Bounds on the pair-binding energy of a seven-site cluster with 13 bonds in the attractive Hubbard model

The seven sites have one orbital each, and the 13 bonds are 1–2, 3–4–5–6–7, 1–3, 1–4, 1–5, 1–6, 1–7, 3–7, 4–6 and 5–7. The Hamiltonian is H = −t Σ hᵢⱼ + U Σ nᵢ↑nᵢ↓, where hᵢⱼ = Σσ (c†ᵢσ cⱼσ + h.c.) hops along a bond. Here t = 1 and U = −4, so energies are in units of t.

E(N) is the lowest energy of this finite lattice model with N electrons and any spin. We bound Δ = E(8) + E(6) − 2E(7).

Bounds are rounded outwards (lower ones down, upper ones up). Differences and percentages come from the printed numbers.

The one-electron levels are −4.1256, −0.4938, −0.2646, 0, 1, 1.6947 and 2.1894, so seven free electrons leave an open shell, with one in the orbital at 0. Site by site, the frontier orbital is (0, 0, 0, 0.71, 0, 0, −0.71) at 0.

energy | N = 6 | N = 7 | N = 8 | second difference
free electrons | −9.7680 | −9.7680 | −9.7680 | 0.0000
least interaction energy | −12 | −12 | −16 | −4
best determinant found (upper bounds) | −17.197 | −17.889 | −20.661 | −2.080
Lanczos vector (upper bounds) | −17.740 | −18.512 | −21.403 | −2.119

The Lanczos vectors have spins 0, 1/2 and 0. To prove Δ < 0, a lower bound on E(7) must exceed the mean of its neighbours' upper bounds, −19.5715. For each N we minimize ⟨H⟩ over moments for which ⟨A†B⟩ is a positive semidefinite matrix and ⟨A†(Σnᵢ − N)⟩ = 0, averaging over the four permutations of the sites that preserve H, and verify the dual solution in interval arithmetic. For N = 7 every multiplet has a member with total Sᶻ = ½, so that is fixed too. At odd N, operators that lead to an impossible sector are set to annihilate the state. Rung 0 draws A and B from 1, cᵢσ, nᵢ, nᵢ↑nᵢ↓, cᵢ↑cᵢ↓ and the spins Sᵢ, and each later rung adds a family, all together with adjoints, spin-rotated images and i ↔ j.

rung | added | most moments | seconds | E(6) ≥ | E(7) ≥ | E(8) ≥ | Δ ≥ | Δ ≤
0 | – | 165 | 0.2 | −21.769 | −21.769 | −25.769 | −10.514 | 4.395
1 | nᵢ↓cᵢ↑ on the 7 sites | 233 | 0.2 | −18.327 | −19.395 | −21.980 | −3.283 | −0.353
2 | c†ⱼ↓cᵢ↑cᵢ↓ on the 13 bonds | 596 | 0.6 | −18.217 | −19.180 | −21.840 | −3.033 | −0.783
3 | nᵢcⱼ↑ on the 13 bonds | 1041 | 1.8 | −17.810 | −18.827 | −21.479 | −2.265 | −1.489
4 | c†ᵢσ cⱼσ′ and cᵢσ cⱼσ′ on the 13 bonds | 1338 | 3.1 | −17.799 | −18.804 | −21.473 | −2.248 | −1.535
5 | c†ₖ↓cᵢ↑cᵢ↓ on the 8 pairs i, k two bonds apart | 1751 | 5.8 | −17.778 | −18.682 | −21.447 | −2.201 | −1.779
6 | nᵢcₖ↑ on the 8 pairs i, k two bonds apart | 1946 | 10 | −17.763 | −18.604 | −21.429 | −2.168 | −1.935
7 | Sᶻᵢcⱼ↑ + S⁻ᵢcⱼ↓ on the 13 bonds | 2828 | 25 | −17.752 | −18.580 | −21.421 | −2.149 | −1.983

Rung 1 is the first to prove Δ < 0, so no chemical potential makes N = 7 the ground state. Moving one electron between two separate copies that hold 7 each lowers their total energy by 1.983 to 2.149. The last brackets on the three energies are 0.012, 0.068 and 0.018 wide, which makes that on Δ 0.166 wide, or 7.8% of the trial states' |Δ|.

Rung 7 gives these bounds when it is told less about the sector. With only the mean number fixed, it admits an equal mixture of 6 and 8 electrons, so no list of operators could prove Δ < 0.

rung 7 with | E(6) ≥ | E(7) ≥ | E(8) ≥ | Δ ≥ | Δ ≤
no condition on Sᶻ | −17.752 | −19.538 | −21.421 | −2.149 | −0.067
only ⟨Σnᵢ⟩ = N | −17.752 | −19.610 | −21.421 | −2.149 | 0.077

These are some of the last rung's uncertified moments, with the symmetry-averaged trial states' in brackets.

moment | N = 6 | N = 7 | N = 8
⟨n₁⟩ | 0.515 (0.509) | 0.526 (0.487) | 0.485 (0.475)
⟨n₂⟩ | 1.822 (1.835) | 1.791 (1.828) | 1.829 (1.835)
⟨n₃⟩ | 1.544 (1.577) | 1.404 (1.639) | 1.602 (1.616)
⟨n₄⟩ | 0.371 (0.349) | 0.975 (0.873) | 1.365 (1.370)
⟨n₅⟩ | 0.688 (0.690) | 0.665 (0.650) | 0.677 (0.667)
Σ⟨nᵢ↑nᵢ↓⟩ | 2.284 (2.278) | 2.530 (2.478) | 3.262 (3.251)

Around other electron numbers, rung 6 gives:

N | E(N) ≥ | E(N) ≤ | Δ ≥ | trial Δ | Δ ≤
3 | −10.402 | −10.397 | – | – | –
4 | −13.583 | −13.563 | 2.047 | 2.089 | 2.129
5 | −14.677 | −14.640 | −2.066 | −2.023 | −1.949
6 | −17.763 | −17.740 | 2.199 | 2.328 | 2.374
7 | −18.604 | −18.512 | −2.168 | −2.119 | −1.935
8 | −21.429 | −21.403 | 2.421 | 2.576 | 2.628
9 | −21.781 | −21.718 | −2.131 | −2.085 | −1.959
10 | −24.138 | −24.118 | 2.227 | 2.295 | 2.335
11 | −24.228 | −24.223 | – | – | –